CO₂²¹⁺ as an isosceles triangle with an apex of 90°: a lower bound from the local energy of a combination of Slater functions

An electron moves around these fixed nuclei, with positions (x, y, z) in bohr:
  1: charge 6 at (−0.292, 0, 0)
  2: charge 8 at (0.062, 0.354, 0)
  3: charge 8 at (0.062, −0.354, 0)
E is the ground-state energy. In atomic units, without the constant repulsion between the nuclei, H = −∇²/2 + V, where V is the sum over the nuclei of −(charge)/(distance from the nucleus). Write Δ for ∇².
A variational calculation with many Gaussians gives E ≈ −58.242 (computed). The task is to prove a lower bound without a basis set.

Terms that are alike share a coefficient, and are written as sums:
  Σ is over all the nuclei
  Σ_A is over nucleus 1
  Σ_B is over nuclei 2 and 3
  Σ_K is over the pairs (1, 2) and (1, 3), 0.50 apart
  Σ_L is over the pair (2, 3), 0.71 apart
  Σ_T is over the triple (1, 2, 3)
Inside a sum, a, b and d are the electron's distances from the first, second and third nucleus. So |∇a| = 1 and Δa = 2/a, and c = ∇a·∇b is the cosine of the angle between the directions to the two nuclei. Also r² = x² + y² + z².

For a positive function P, which may have cusps but no kink across a surface, the local energy of φ = P is
  W = Hφ/φ = V − ΔP/(2P).
For any state ψ, integration by parts gives ⟨ψ|H − W|ψ⟩ = ∫|∇ψ − ψ∇φ/φ|²/2 ≥ 0, so E ≥ inf W (Barta's inequality). If P is a linear combination of fixed functions, W ≥ a given bound is one linear constraint on the coefficients for each point, so the best bound comes from linear programs, and needs no integrals. Only a few constraints are active. Adding a multiple of f to P changes W at the rate ((V − W)f − Δf/2)/P. The sum of these rates, weighted by the active constraints' Lagrange multipliers, is the rate at which the best bound starts to change, so it gives the coefficient's sign. The exception is an f that outgrows P far away, as a negative coefficient would then make P negative. Limits are for ε → 0⁺. Where W diverges, the constraint is that its leading coefficient is not negative, and the rates are those of that coefficient. The rates use the printed coefficients. Multipliers and optimized values are only computed. The multipliers add up to 1, apart from those where W diverges, and negligible ones are left out. “Proved” means that P > 0 and W ≥ the bound were verified for all configurations by interval arithmetic on boxes, with 1/r as a coordinate far away, and with each pole bounded through its coefficient. Proved bounds are rounded down, and the gaps and their percentages come from the bounds and E as printed.

Far away, W tends to −k²/2 if P falls off as exp(−kr), so the bound can only approach E if k ≤ √(−2E) ≈ 10.8. Start with equal orbitals on all the nuclei, P = Σ(exp(−9.5a)). At a nucleus, W has a pole with coefficient 9.5/P minus the charge. For one nucleus of each kind:
  nucleus 1: P ≈ 1.017, coefficient 3.341
  nucleus 2: P ≈ 1.010, coefficient 1.406
No pole is negative, and E ≥ −81 is proved, which leaves a gap of 23 to the computed E. W is lowest at (0.02, 0, 0), 0.31 from nucleus 1, which is constraint (1).

Each new term comes from a scan of simple ones, with exponents and constants sized from the variational calculation. Every candidate in turn is added, with all the coefficients roughly optimized, and is set aside if that fails or makes them very large. One of the rest is picked by how close its bound comes to the computed E, with a penalty for a long formula. The other candidates shown are sampled afterwards, favouring those that gain, but leaving out any that beat it or nearly tie. Pairs of the candidates shown are tried too, though some may be skipped. A pair is kept only if it looks clearly better than those tried that include the term picked and have no tiny coefficient. The search also tries dropping a term that it added earlier. These tries are reported only when they are adopted.

Round 1. About 70 candidates are tried for a term βf, including these:
  f = exp(−15√(0.1 + r²)), Δf = (225r²/(0.1 + r²) + 15r²/((0.1 + r²)√(0.1 + r²)) − 45/√(0.1 + r²)) exp(−15√(0.1 + r²)).
  f = Σ_T(exp(−3.2a − 3.2b − 3.2d)).
  f = Σ_K(exp(−4.75a − 9.5b)), Δf = Σ_K((−9.5/a − 19/b + 22.5625(5 + 4c)) exp(−4.75a − 9.5b)).
  f = Σ_K(a exp(−9.5b)), Δf = Σ_K((2/a − 19a/b + 90.25a − 19c) exp(−9.5b)). It outgrows P far away, so β ≥ 0.
With all the coefficients optimized again:
  f | rate at (1) | best β | bound
  exp(−15√(0.1 + r²)) | 6.3 | 23 | −75.1
  Σ_T(exp(−3.2a − 3.2b − 3.2d)) | 13 | 8.5 | −64.7
  Σ_K(exp(−4.75a − 9.5b)) | 0.98 | 2.2 | −80.0
  Σ_K(a exp(−9.5b)) | −2.7 | no gain (meaning under about 1% of what is left to gain)
Keep Σ_T(exp(−3.2a − 3.2b − 3.2d)), so that P = Σ(exp(−9.5a)) + β Σ_T(exp(−3.2a − 3.2b − 3.2d)).
With β = 8, E ≥ −64.7 is proved, which leaves a gap of 6.5.
At the optimum, the active constraint is:
  (1) (−0.08, 0.34, 0), 0.14 from nucleus 2: multiplier 1

Round 2. About 70 candidates are tried for a term γf, including these:
  f = Σ_K(exp(−1.9a − 7.6b)), Δf = Σ_K((−3.8/a − 15.2/b + 3.61(17 + 8c)) exp(−1.9a − 7.6b)).
  f = Σ_B(exp(−9.5a)), Δf = Σ_B((90.25 − 19/a) exp(−9.5a)).
  f = Σ_K(ab exp(−7.5a − 7.5b)), Δf = Σ_K((2a/b + 2b/a − 15a(2 + c) − 15b(2 + c) + 2c + 112.5ab(1 + c)) exp(−7.5a − 7.5b)).
  f = Σ_K(a exp(−9.5b)). It outgrows P far away, so γ ≥ 0.
  f = Σ_K(exp(−4.75a − 9.5b)).
  f = x² exp(−9.5√(0.1 + r²))/(0.1 + r²), Δf = (2/(0.1 + r²) − 66.5x²/((0.1 + r²)√(0.1 + r²)) − 14x²/(0.1 + r²)² + 90.25r²x²/(0.1 + r²)² + 47.5r²x²/((0.1 + r²)²√(0.1 + r²)) + 8r²x²/(0.1 + r²)³) exp(−9.5√(0.1 + r²)).
With all the coefficients optimized again:
  f | rate at (1) | best γ | bound
  Σ_K(exp(−1.9a − 7.6b)) | 6.6 | 2.6 | −61.7
  Σ_B(exp(−9.5a)) | 2.1 | 2.9 | −63.2
  Σ_K(ab exp(−7.5a − 7.5b)) | 0.026 | 10 | −64.5
  Σ_K(a exp(−9.5b)) | −4.1 | no gain
  Σ_K(exp(−4.75a − 9.5b)) | 2.8 | 1.1 | −63.7
  x² exp(−9.5√(0.1 + r²))/(0.1 + r²) | −0.10 | −2.0 | −64.5
Keep Σ_K(exp(−1.9a − 7.6b)), so that P = Σ(exp(−9.5a)) + β Σ_T(exp(−3.2a − 3.2b − 3.2d)) + γ Σ_K(exp(−1.9a − 7.6b)).
With γ = 2 and β = 6, E ≥ −61.7 is proved, which leaves a gap of 3.5.
At the optimum, the active constraints are:
  (1) (0.24, 0.25, 0), 0.21 from nucleus 2: multiplier 0.96
  (2) (0.18, 0.36, 0), 0.12 from nucleus 2: multiplier 0.04

Round 3. So far k = 9.5. Try other values in P = Σ(exp(−ka)) + β Σ_T(exp(−ka/3 − kb/3 − kd/3)) + γ Σ_K(exp(−0.2ka − 0.8kb)), with k/3 rounded up to two digits, optimizing the coefficients for each:
  k = 7.7: −79.0
  k = 8.6: −64.4
  k = 9.3: −61.0
  k = 9.5: −61.7
  k = 10: −63.9
Keep k = 9.3, so that P = Σ(exp(−9.3a)) + β Σ_T(exp(−3.1a − 3.1b − 3.1d)) + γ Σ_K(exp(−1.86a − 7.44b)).
With γ = 2 and β = 4.6, E ≥ −61.1 is proved, which leaves a gap of 2.9.
At the optimum, the active constraints are:
  (1) (0.21, 0.23, 0), 0.19 from nucleus 2: multiplier 0.91
  (2) (0.14, 0.36, 0), 0.078 from nucleus 2: multiplier 0.09

Round 4. About 70 candidates are tried for a term δf, including these:
  f = Σ_L(exp(−9.3b)/(0.5 + a) + exp(−9.3a)/(0.5 + b)), Δf = Σ_L((−18.6/(a(0.5 + b)) + 86.49/(0.5 + b) − 2/(b(0.5 + b)²) + 18.6c/(0.5 + b)² + 2/(0.5 + b)³) exp(−9.3a) + (−18.6/(b(0.5 + a)) + 86.49/(0.5 + a) − 2/(a(0.5 + a)²) + 18.6c/(0.5 + a)² + 2/(0.5 + a)³) exp(−9.3b)).
  f = exp(−9.3√(0.1 + r²)), Δf = (86.49r²/(0.1 + r²) + 9.3r²/((0.1 + r²)√(0.1 + r²)) − 27.9/√(0.1 + r²)) exp(−9.3√(0.1 + r²)).
  f = exp(−9.3√(0.03 + r²)), Δf = (86.49r²/(0.03 + r²) + 9.3r²/((0.03 + r²)√(0.03 + r²)) − 27.9/√(0.03 + r²)) exp(−9.3√(0.03 + r²)).
  f = Σ_K(exp(−9.3b)/(0.2 + a)), Δf = Σ_K((−18.6/(b(0.2 + a)) + 86.49/(0.2 + a) − 2/(a(0.2 + a)²) + 18.6c/(0.2 + a)² + 2/(0.2 + a)³) exp(−9.3b)).
  f = Σ_B(a exp(−30a)), Δf = Σ_B((2/a − 120 + 900a) exp(−30a)).
With all the coefficients optimized again:
  f | rates at (1), (2) | weighted sum | best δ | bound
  Σ_L(exp(−9.3b)/(0.5 + a) + exp(−9.3a)/(0.5 + b)) | 1.4, 4.6 | 1.7 | 0.81 | −60.48
  exp(−9.3√(0.1 + r²)) | 0.015, −0.67 | −0.047 | no gain
  exp(−9.3√(0.03 + r²)) | −0.72, −1.5 | −0.79 | −0.091 | −60.92
  Σ_K(exp(−9.3b)/(0.2 + a)) | −2.7, 1.9 | −2.3 | −0.14 | −60.69
  Σ_B(a exp(−30a)) | −0.24, 0.71 | −0.15 | −0.83 | −60.89
Keep Σ_L(exp(−9.3b)/(0.5 + a) + exp(−9.3a)/(0.5 + b)), so that P = Σ(exp(−9.3a)) + β Σ_T(exp(−3.1a − 3.1b − 3.1d)) + γ Σ_K(exp(−1.86a − 7.44b)) + δ Σ_L(exp(−9.3b)/(0.5 + a) + exp(−9.3a)/(0.5 + b)).
With δ = 0.8, γ = 1.2 and β = 9.3, E ≥ −60.5 is proved, which leaves a gap of 2.3.
At the optimum, the active constraints are:
  (1) (0.18, 0.36, 0.08), 0.14 from nucleus 2: multiplier 0.53
  (2) (−0.3, 0.24, 0), 0.24 from nucleus 1: multiplier 0.47

Round 5. About 70 candidates are tried for a term ηf, including these:
  f = Σ_A(a exp(−15a)), Δf = Σ_A((2/a − 60 + 225a) exp(−15a)).
  f = Σ_A(a exp(−9.3a)), Δf = Σ_A((2/a − 37.2 + 86.49a) exp(−9.3a)). It outgrows P far away, so η ≥ 0.
  f = Σ_K((a + b) exp(−4.65a − 4.65b)), Δf = Σ_K((2/a − 9.3(a + b)/a + 2/b − 9.3(a + b)/b − 18.6(1 + c) + 43.245(1 + c)(a + b)) exp(−4.65a − 4.65b)). It outgrows P far away, so η ≥ 0.
  f = Σ_A(a exp(−30a)), Δf = Σ_A((2/a − 120 + 900a) exp(−30a)).
  f = Σ_T((a + b + d) exp(−3.1a − 3.1b − 3.1d)). It outgrows P far away, so η ≥ 0.
With all the coefficients optimized again:
  f | rates at (1), (2) | weighted sum | best η | bound
  Σ_A(a exp(−15a)) | −0.0090, −0.036 | −0.022 | no gain
  Σ_A(a exp(−9.3a)) | −0.11, 1.4 | 0.60 | 1.5 | −60.16
  Σ_K((a + b) exp(−4.65a − 4.65b)) | −0.26, 1.8 | 0.71 | 1.9 | −59.93
  Σ_A(a exp(−30a)) | −0.0000051, −0.10 | −0.047 | −4.2 | −60.34
  Σ_T((a + b + d) exp(−3.1a − 3.1b − 3.1d)) | −0.22, 0.65 | 0.19 | 2.8 | −60.17
Keep Σ_K((a + b) exp(−4.65a − 4.65b)), so that P = Σ(exp(−9.3a)) + β Σ_T(exp(−3.1a − 3.1b − 3.1d)) + γ Σ_K(exp(−1.86a − 7.44b)) + δ Σ_L(exp(−9.3b)/(0.5 + a) + exp(−9.3a)/(0.5 + b)) + η Σ_K((a + b) exp(−4.65a − 4.65b)).
With η = 2, δ = 0.9, γ = 1.1 and β = 5.4, E ≥ −59.96 is proved, which leaves a gap of 1.7.

So far, P = Σ(exp(−9.3a)) + 5.4 Σ_T(exp(−3.1a − 3.1b − 3.1d)) + 1.1 Σ_K(exp(−1.86a − 7.44b)) + 0.9 Σ_L(exp(−9.3b)/(0.5 + a) + exp(−9.3a)/(0.5 + b)) + 2 Σ_K((a + b) exp(−4.65a − 4.65b))
gives E ≥ −59.96. The gap is 2.9% of the binding energy, −E.

The search went further. Those steps are left out, as each gained little or was not proved, but they did lead to a better bound. The best one proved is E ≥ −59.44, which leaves a gap of 1.2, and comes from
  P = Σ(exp(−9.3a)) + 5.6 Σ_T(exp(−3.1a − 3.1b − 3.1d)) + 1.6 Σ_K(exp(−1.86a − 7.44b)) + 2 Σ_L(exp(−9.3b)/(0.5 + a) + exp(−9.3a)/(0.5 + b)) + 3.2 Σ_K((a + b) exp(−4.65a − 4.65b)) + 1.3 Σ_B(a exp(−15a)) + 1.4x² exp(−9.3√(0.1 + r²))/(0.1 + r²) + 0.9 Σ_K(exp(−9.3a − 4.65b)).